Solvable potentials from below for a cosh-type well in two-dimensional hyperbolic space

A particle in two-dimensional hyperbolic space of curvature −1 has H = −∇² + V with V = (1/2) cosh⁴r − 4 sech⁴r (ħ²/2m = 1), where r is the distance from a fixed point. E₀ < E₁ < … are its levels among radial states. Bound the first levels from below, each by its own solvable potential, and enclose the spacing E₁ − E₀.

Bounds are rounded outwards (lower ones down, upper ones up). Percentages and bounds on E₁ − E₀ come from the rounded numbers as printed.

Here ∇²ψ = ψ″ + ψ′ coth r, with weight sinh r. Put y = sech²r ∈ (0, 1], so that y′ = −2y tanh r, tanh²r = 1 − y and V = 1/(2y²) − 4y².

By the min–max principle, V ≥ V₀ + C everywhere puts each level at least C above the matching level of V₀. The best V₀ can differ for each n.

Level n = 0. The Pöschl–Teller potential V₀ = −35y/4 has levels eₙ = 1/4 − (2 − 2n)² for n < 1, and a continuum from 1/4. Since
  y²(V − V₀ − 31/6) = 1/2 − 31y²/6 + 35y³/4 − 4y⁴ = (y − 2/3)²[(1 − y)(7/12 + 4y) + 19/36] + (1/18)(y − 1/3)² ≥ 0
min–max gives E₀ ≥ −15/4 + 31/6 = 17/12.

Level n = 1. The Pöschl–Teller potential V₀ = −20y has levels eₙ = 1/4 − (7/2 − 2n)² for n < 7/4, and a continuum from 1/4. Since
  y²(V − V₀ − 83/8) = 1/2 − 83y²/8 + 20y³ − 4y⁴ = (y − 3/8)²[y(17 − 4y) + 31/16] + (y − 15/32)² + 1/128 ≥ 0
min–max gives E₁ ≥ −2 + 83/8 = 67/8.

Level n = 2. The Pöschl–Teller potential V₀ = −42y has levels eₙ = 1/4 − (11/2 − 2n)² for n < 11/4, and a continuum from 1/4. Since
  y²(V − V₀ − 17) = 1/2 − 17y² + 42y³ − 4y⁴ = y(y − 1/4)²(40 − 4y) + (25/8)(y − 2/5)² + y²/8 ≥ 0
min–max gives E₂ ≥ −2 + 17 = 15.

Upper bounds. The eigenvalues of H on any two-dimensional subspace, its Ritz values, lie above E₀ and E₁ in turn. Take φ = sech⁴r and the orthogonal χ = (y − 7/9)φ. Matrix elements are taken as (g, Hh) = ∫(g′h′ + Vgh). Averaging over the normalized φ², ⟨yⁿ⁺¹⟩/⟨yⁿ⟩ = (2n + 7)/(2n + 9), so ⟨1/y²⟩ = 7/3, ⟨1/y⟩ = 7/5, ⟨y⟩ = 7/9, ⟨y²⟩ = 7/11, ⟨y³⟩ = 7/13 and ⟨y⁴⟩ = 7/15. Then
  (φ, Hφ) = ⟨1/(2y²) + 16 − 16y − 4y²⟩ = 7/6 + 16 − 112/9 − 28/11 = 431/198
  (φ, Hχ) = ⟨−7/(18y²) + 1/(2y) − 112/9 + 328y/9 − 188y²/9 − 4y³⟩ = −49/54 + 7/10 − 112/9 + 2296/81 − 1316/99 − 28/13 = 14308/57915
  (χ, Hχ) = ⟨49/(162y²) − 7/(9y) + 1649/162 − 3808y/81 + 5744y²/81 − 268y³/9 − 4y⁴⟩ = 343/486 − 49/45 + 1649/162 − 26656/729 + 40208/891 − 1876/117 − 28/15 = 238046/521235
  ‖χ‖² = ⟨49/81 − 14y/9 + y²⟩ = 49/81 − 98/81 + 7/11 = 28/891
The Ritz values solve (E − 431/198)(E − 119023/8190) = 7311388/3764475, so E₀ ≤ 83631/10010 − √((278287/45045)² + 7311388/3764475) < 2.03 and E₁ ≤ 83631/10010 + √((278287/45045)² + 7311388/3764475) < 14.69.

So 1.41 ≤ E₀ ≤ 2.03 and 8.37 ≤ E₁ ≤ 14.69, which gives 6.34 ≤ E₁ − E₀ ≤ 13.28. Numerically (not certified) the levels are 1.915, 12.641 and 27.102, so the lower bounds 1.41, 8.37 and 15.00 miss by 4.7%, 40% and 113% of the first spacing.